Density-matrix bounds for the hydroperoxide ion (HOO⁻) as the O1–H bond stretches, (4e, 4o)

The model geometry is Cs, with these bond lengths in Å: O1–O2 1.49; O1–H 0.96. Angle: H–O1–O2 99°. From there O1–H is set to r = 0.8, 0.96, 1.2, 1.4, 1.6, 1.9 and 2.4 Å, the pieces moving rigidly. At each point H is the Coulomb Hamiltonian of 4 electrons in the 4 natural orbitals of a ¹A′ CASSCF/cc-pVDZ solution, with 7 inner orbitals (5 a′, 2 a″) kept full. This finite model is defined by its integrals in double precision, and its lower bounds say nothing about the continuum.

Orbitals at 0.96 Å (Cs labels; main atomic weights):
1 (a′): σ(O1–H); O1 2p 63%, H 1s 32%
2 (a′): σ(O1–O2); O1 2p 55%, O2 2p 40%
3 (a′): σ*(O1–O2); O2 2p 56%, O1 2p 31%
4 (a′): σ*(O1–H); H 1s 58%, O1 2p 26%

E(r) is H's lowest singlet eigenvalue, in millihartree (mEh) from −150.138 hartree. The correlation energy will mean its depth below the restricted Hartree–Fock solution of H that is reached from Φ, the closed-shell determinant of these orbitals with most weight in that state. How do the lower bounds hold up along this path, and do MP2 or coupled cluster fall below them?

Energy bounds are rounded outwards (lower ones down, upper ones up), and MP2, CCSD and CCSD(T) energies towards E. The bounds' gaps, and the percentages that follow, come from the printed numbers.

⟨H⟩ is linear in the one- and two-electron density matrices (the moments), so its minimum under conditions that every state obeys is a lower bound, here certified in interval arithmetic. The minimizing moments are called the optimum. With annihilators a, occupations n = a†a and their total N, ⟨B†B⟩ ≥ 0 for any linear combination B of monomials aa (D), a†a† (Q) or a†a (G). For aaa (T1) or a†aa (T2), the three-electron terms cancel in ⟨B†B + BB†⟩ ≥ 0. The moments are spin-invariant, and obey the sum rules ⟨X(N − 4)⟩ = ⟨XS_z⟩ = 0 for X = 1 or a†a.

Full CI gives the trial state Ψ (¹A′), which is numerically exact, so the gaps below are the lower bounds' own slack.
r | natural occupations | weight of Φ | correlation energy | E ≤
0.8 Å | 1.99 1.94 0.06 0.01 | 0.96 | 65.0 | −33.484
0.96 Å | 1.97 1.94 0.06 0.03 | 0.96 | 72.9 | −72.839
1.2 Å | 1.94 1.93 0.07 0.06 | 0.94 | 88.4 | −48.032
1.4 Å | 1.93 1.87 0.13 0.07 | 0.91 | 104 | −17.059
1.6 Å | 1.93 1.78 0.22 0.07 | 0.86 | 122 | 6.996
1.9 Å | 1.93 1.61 0.39 0.07 | 0.78 | 151 | 29.156
2.4 Å | 1.92 1.33 0.67 0.08 | 0.64 | 197 | 43.624

Lower bounds, with each gap as a share of the correlation energy:
r | DQ | DQG | DQG+T1 | DQG+T1+T2
0.8 Å | −123.4 (138%) | −35.245 (2.7%) | −33.726 (0.37%) | −33.501 (0.026%)
0.96 Å | −189.8 (160%) | −75.14 (3.2%) | −73.216 (0.52%) | −72.915 (0.10%)
1.2 Å | −199.9 (172%) | −51.27 (3.7%) | −48.654 (0.70%) | −48.238 (0.23%)
1.4 Å | −182.6 (159%) | −20.86 (3.7%) | −17.725 (0.64%) | −17.289 (0.22%)
1.6 Å | −159.0 (136%) | 2.98 (3.3%) | 6.429 (0.46%) | 6.794 (0.17%)
1.9 Å | −128.7 (105%) | 25.21 (2.6%) | 28.778 (0.25%) | 29.030 (0.083%)
2.4 Å | −108.3 (77%) | 40.48 (1.6%) | 43.441 (0.093%) | 43.590 (0.017%)
mean seconds | 0.01 | 0.02 | 0.03 | 0.09

Next is the DQG optimum, uncertified. An eigenvalue is the least value of a condition's mean square over B with coefficients of norm 1 (– if above −10⁻⁵).
r | DQG gap | largest difference from Ψ's occupations | T1 eigenvalue | T2 eigenvalue | gap closed by T1
0.8 Å | 1.761 | 0.0016 | −0.0022 | −0.0037 | 86%
0.96 Å | 2.301 | 0.0024 | −0.0031 | −0.0056 | 84%
1.2 Å | 3.238 | 0.0060 | −0.0052 | −0.0093 | 81%
1.4 Å | 3.801 | 0.0047 | −0.0072 | −0.013 | 82%
1.6 Å | 4.016 | 0.0055 | −0.0094 | −0.016 | 86%
1.9 Å | 3.946 | 0.0063 | −0.012 | −0.020 | 90%
2.4 Å | 3.144 | 0.015 | −0.013 | −0.024 | 94%

At 0.96 Å, Ψ has the leading weights |2200⟩ 0.957, |2020⟩ 0.027, |0202⟩ 0.0099 (digits are occupations of that point's natural orbitals, in order). The DQG optimum violates T1, for example on orbitals 1 [σ(O1–H)], 2 [σ(O1–O2)], 3 [σ*(O1–O2)] and 4 [σ*(O1–H)]. Take B₁ = a₄↑a₃↑a₂↓ and B₂ = a₄↓a₄↑a₁↑ (braces are anticommutators).
rounded mean of | Ψ | DQG
{B₁†, B₁} = n₂↓n₃↑n₄↑ + (1−n₂↓)(1−n₃↑)(1−n₄↑) = 1 − n₂↓ − n₃↑ − n₄↑ + n₂↓n₃↑ + n₂↓n₄↑ + n₃↑n₄↑ | 0.0012 | 0.0008
{B₂†, B₂} = n₁↑n₄↑n₄↓ + (1−n₁↑)(1−n₄↑)(1−n₄↓) | 0.0003 | 0.0000
{B₁†, B₂} = −[n₄↑ + (1−n₄↑)]a†₂↓a†₃↑a₄↓a₁↑ = −a†₂↓a†₃↑a₄↓a₁↑ | −0.0004 | −0.0020
In the last column B₂ has a mean square of about zero, which by Cauchy–Schwarz leaves no room for such a cross term. For B = B₁ + B₂, ⟨B†B + BB†⟩ = 0.0008 + 0.0000 − 2×0.0020 = −0.0032, against 0.0007 in Ψ. Alone, this 2×2 block gives E ≥ −74.90, closing 10% of the gap.

At 1.6 Å, where the DQG gap is largest in mEh, Ψ has the leading weights |2200⟩ 0.861, |2020⟩ 0.100, |0202⟩ 0.027. The DQG optimum violates T1, for example on orbitals 1 [σ(O1–O2)], 2 [σ(O1–H)], 3 [σ*(O1–H)] and 4 [σ*(O1–O2)]. Take B₁ = a₄↑a₂↓a₂↑ and B₂ = a₃↑a₂↓a₁↑.
rounded mean of | Ψ | DQG
{B₁†, B₁} = n₂↑n₂↓n₄↑ + (1−n₂↑)(1−n₂↓)(1−n₄↑) = 1 − n₂↑ − n₂↓ − n₄↑ + n₂↑n₂↓ + n₂↑n₄↑ + n₂↓n₄↑ | 0.128 | 0.124
{B₂†, B₂} = n₁↑n₂↓n₃↑ + (1−n₁↑)(1−n₂↓)(1−n₃↑) | 0.004 | 0.003
{B₁†, B₂} = [n₂↓ + (1−n₂↓)]a†₂↑a†₄↑a₃↑a₁↑ = a†₂↑a†₄↑a₃↑a₁↑ | −0.022 | −0.031
In the last column the cross term's size exceeds the Cauchy–Schwarz limit √(0.124×0.003) = 0.019. For B = B₁ + 3B₂, ⟨B†B + BB†⟩ = 0.124 + 9×0.003 − 6×0.031 = −0.035, against 0.032 in Ψ. Alone, this 2×2 block gives E ≥ 4.07, closing 27% of the gap.

That optimum also violates T2, for example on orbitals 1 [σ(O1–O2)], 2 [σ(O1–H)], 3 [σ*(O1–H)] and 4 [σ*(O1–O2)]. Take B₁ = a†₄↓a₃↑a₁↓ and B₂ = a†₃↓a₃↑a₂↓.
rounded mean of | Ψ | DQG
{B₁†, B₁} = n₁↓n₃↑(1−n₄↓) + (1−n₁↓)(1−n₃↑)n₄↓ = n₄↓ + n₁↓n₃↑ − n₁↓n₄↓ − n₃↑n₄↓ | 0.128 | 0.123
{B₂†, B₂} = n₂↓n₃↑(1−n₃↓) + (1−n₂↓)(1−n₃↑)n₃↓ | 0.005 | 0.003
{B₁†, B₂} = −[n₃↑ + (1−n₃↑)]a†₁↓a†₃↓a₄↓a₂↓ = −a†₁↓a†₃↓a₄↓a₂↓ | 0.022 | 0.031
In the last column the cross term's size exceeds the Cauchy–Schwarz limit √(0.123×0.003) = 0.019. For B = B₁ − 3B₂, ⟨B†B + BB†⟩ = 0.123 + 9×0.003 − 6×0.031 = −0.036, against 0.041 in Ψ. Alone, this 2×2 block gives E ≥ 3.61, closing 16% of the gap.

At 2.4 Å, Ψ has the leading weights |2200⟩ 0.638, |2020⟩ 0.320, |0202⟩ 0.024. The DQG optimum violates T1, for example on orbitals 1 [σ(O1–O2)], 2 [σ(O1–H)], 3 [σ*(O1–H)] and 4 [σ*(O1–O2)]. Take B₁ = a₄↑a₂↓a₂↑ and B₂ = a₃↑a₂↑a₁↓.
rounded mean of | Ψ | DQG
{B₁†, B₁} = n₂↑n₂↓n₄↑ + (1−n₂↑)(1−n₂↓)(1−n₄↑) = 1 − n₂↑ − n₂↓ − n₄↑ + n₂↑n₂↓ + n₂↑n₄↑ + n₂↓n₄↑ | 0.344 | 0.335
{B₂†, B₂} = n₁↓n₂↑n₃↑ + (1−n₁↓)(1−n₂↑)(1−n₃↑) | 0.003 | 0.000
{B₁†, B₂} = −[n₂↑ + (1−n₂↑)]a†₂↓a†₄↑a₃↑a₁↓ = −a†₂↓a†₄↑a₃↑a₁↓ | 0.027 | 0.043
In the last column B₂ has a mean square of about zero, which by Cauchy–Schwarz leaves no room for such a cross term. For B = B₁ − 5B₂, ⟨B†B + BB†⟩ = 0.335 + 25×0.000 − 10×0.043 = −0.095, against 0.149 in Ψ. Alone, this 2×2 block, the better of two tried, gives E ≥ 41.42, closing 30% of the gap.

MP2, CCSD (iterated from the CISD amplitudes) and CCSD(T) are floating-point values for the same H, on the restricted Hartree–Fock solution that Φ relaxes to. A value below a lower bound is marked with the first rung that shows it. Unmarked values lie above E.
r | HOMO–LUMO gap (hartree) | MP2 | CCSD | CCSD(T)
0.8 Å | 1.02 | −16.4 | −33.392 | −33.397
0.96 Å | 1.02 | −53.6 | −72.663 | −72.681
1.2 Å | 0.92 | −23.2 | −47.62 | −47.69
1.4 Å | 0.71 | 15.5 | −16.34 | −16.55
1.6 Å | 0.56 | 49.5 | 8.09 | 7.57
1.9 Å | 0.42 | 88.5 | 30.81 | 29.219
2.4 Å | 0.29 | 125.7 | 45.54 | 39.9 < DQG
CCSD(T) is below this H's exact energy at 2.4 Å, by at least 43.590 − 39.9 = 3.69 mEh (1.9% of the correlation energy).

One point's lower bound and another's upper bound enclose E(2.4 Å) − E(0.96 Å), which the trial energies put at 116.463.
conditions | at least | at most | width over that
DQG | 40.48 − (−72.839) = 113.319 | 43.624 − (−75.14) = 118.764 | 4.7%
DQG+T1 | 43.441 − (−72.839) = 116.28 | 43.624 − (−73.216) = 116.84 | 0.48%
DQG+T1+T2 | 43.590 − (−72.839) = 116.429 | 43.624 − (−72.915) = 116.539 | 0.094%
DQG proves that 0.96 Å is the lowest of these points in this orbital space, whereas DQ cannot rule out 0.8 Å, 1.2 Å, 1.4 Å, 1.6 Å, 1.9 Å or 2.4 Å.